Bosons with pair hopping on the triangular lattice at filling 1/2

Each site of the infinite triangular lattice holds any number of bosons, n = b†b. A site has 6 neighbours.
H = −Σ_⟨ij⟩ K_ij + Σ u_i, with K_ij = b_i†b_j + 2b_i†²b_j² + h.c. and u = 30n(n − 1).
Bound e, the lowest energy per site at mean density ⟨n⟩ = 1/2.

Bounds and percentage ranges are rounded outwards (lower ends down, upper ends up). Gaps and other percentages come from the printed numbers.

Anderson's bound writes H as a sum of overlapping cluster Hamiltonians h, each at least its lowest level. Single bonds need no chemical potential here. Each h conserves N = Σ n, so small N can be diagonalized (levels at or near the minimum are rounded down, to certified floors). For the tail of large N, h is bounded by a sum of one-site floors, since K_ij ≤ κ_i + κ_j with κ = −n + 2n².
A bond has h = −K₁₂ + (1/6)(u₁ + u₂). On |1, 1⟩, |2, 0⟩ (symmetrized) it is [0, −2; −2, 6]. For N = 0…2 the lowest levels are 0, −1.0001, −0.606. For whole n the floor is 3n² − 4n ≥ 5n − 6 on each end, so h ≥ 5N − 12, which is at least 3 from N = 3 on. So e ≥ 3 × (−1.0001) ≥ −3.001.

For the star of bonds around a site, let h be 0.51u + 0.59n at the centre, plus the mean of 0.49u + 0.48n − 3K over its 6 neighbours. For N = 0…8 the lowest levels are 0, −0.916, −1.299, −1.4686, −1.4692, −1.297, −0.897, 0.184, 4.072. For whole n the floor is 9.3n² − 11.71n ≥ 2n − 4.41 on the centre and 1.45n² − 1.87n ≥ 2n − 2.42 on each of 6 tips, so h ≥ 2N − 18.93, which is at least −0.93 from N = 9 on. The stars add up to H with u replaced by u + 1.07n, so e ≥ −0.535 − 1.4692 ≥ −2.005.

Trial states bound e from above. The best Gutzwiller product of one-site states that was found has probabilities P(0), P(1), … ≈ 0.505, 0.490, 0.005, <0.001, … with |⟨b⟩| = 0.57. From its unrounded amplitudes, on-site energy 0.333 and hopping −2.049 give e ≤ −1.716. Products of clusters of 2 sites, holding 1/6 of the bonds, give −1.729. Those of 3 sites, holding 1/3 of the bonds, give −1.744. Those of 4 sites, holding 5/12 of the bonds, give −1.753.

In the table, a cluster's bonds first have equal weights within a class, each with its share of its ends. Then each u, n and bond gets its own weight. The chemical potential is optimized for every entry. Sectors up to the listed N are certified one by one, on symmetric states, which hold the lowest level by Perron–Frobenius. A double star is a bond and every bond that touches it. A star's rim is the bonds among its tips. Gaps from the reweighted bounds to −1.753 are relative to T = 2.08, the size of the hopping energy in the cluster product.
clusters | sites | N ≤ | states in the largest sector | e ≥ (equal) | e ≥ (reweighted) | gap | seconds
bonds | 2 | 24 | 13 | −3.001 | −3.001 | 60% | 0.06
triangles | 3 | 5 | 5 | −2.275 | −2.275 | 25% | 0.02
two triangles on one bond | 4 | 6 | 30 | −2.279 | −2.267 | 25% | 0.07
stars | 7 | 10 | 125 | −2.005 | −2.004 | 12% | 0.1
stars with their rims | 7 | 10 | 772 | −2.023 | −2.000 | 12% | 0.5
double stars | 10 | 14 | 22913 | −1.971 | −1.962 | 10% | 8

Once averaged over the lattice's symmetries, a state has the same ⟨n⟩, ⟨u⟩ and ⟨K⟩ throughout each class, and reweighting exploits that. The optimum of the equally weighted double stars has these uncertified averages:
part | averages | its best share of the class's u or K
α: 2 sites of degree 6 | ⟨n⟩ = 0.50, ⟨u⟩ = 0.358 | 0.60
β: 6 sites of degree 1 | ⟨n⟩ = 0.50, ⟨u⟩ = 0.343 | 0.24
γ: 2 sites of degree 2 | ⟨n⟩ = 0.49, ⟨u⟩ = 0.344 | 0.16
1 bond α–α | ⟨K⟩ = 0.71 | 0.18
6 bonds α–β | ⟨K⟩ = 0.79 | 0.49
4 bonds α–γ | ⟨K⟩ = 0.77 | 0.33
After reweighting, ⟨u⟩ = 0.354 on sites and ⟨K⟩ = 0.77 on bonds. Leaving the weights of n, of u or of the bonds unoptimized gives −1.962, −1.964 or −1.971. With all weights free, also making equivalent sites agree on every P(n) up to n = 4 adds nothing visible. At the reweighted optimum (−1.962) the 10-site cluster has N = 5, and P(n) ≈ 0.506, 0.488, 0.006, <0.001, … on a site of degree 6, against 0.505, 0.490, 0.005, <0.001, … in the cluster product. Thus −1.962 ≤ e ≤ −1.753, and the Gutzwiller bound is too high by 1.7% to 12% of T.

With the hopping scaled by s, using reweighted stars with their rims:
s | e ≥ | Gutzwiller e ≤ | its largest |⟨b⟩|
1/4 | −0.447 | −0.385 | 0.51
1/2 | −0.924 | −0.793 | 0.53
3/4 | −1.438 | −1.232 | 0.55
5/4 | −2.628 | −2.268 | 0.60
As e is concave in s, the true hopping energy at s = 1 is at least (−2.628 + 1.753)/0.25 = −3.5 and at most (−1.753 + 0.447)/0.75 < −1.741.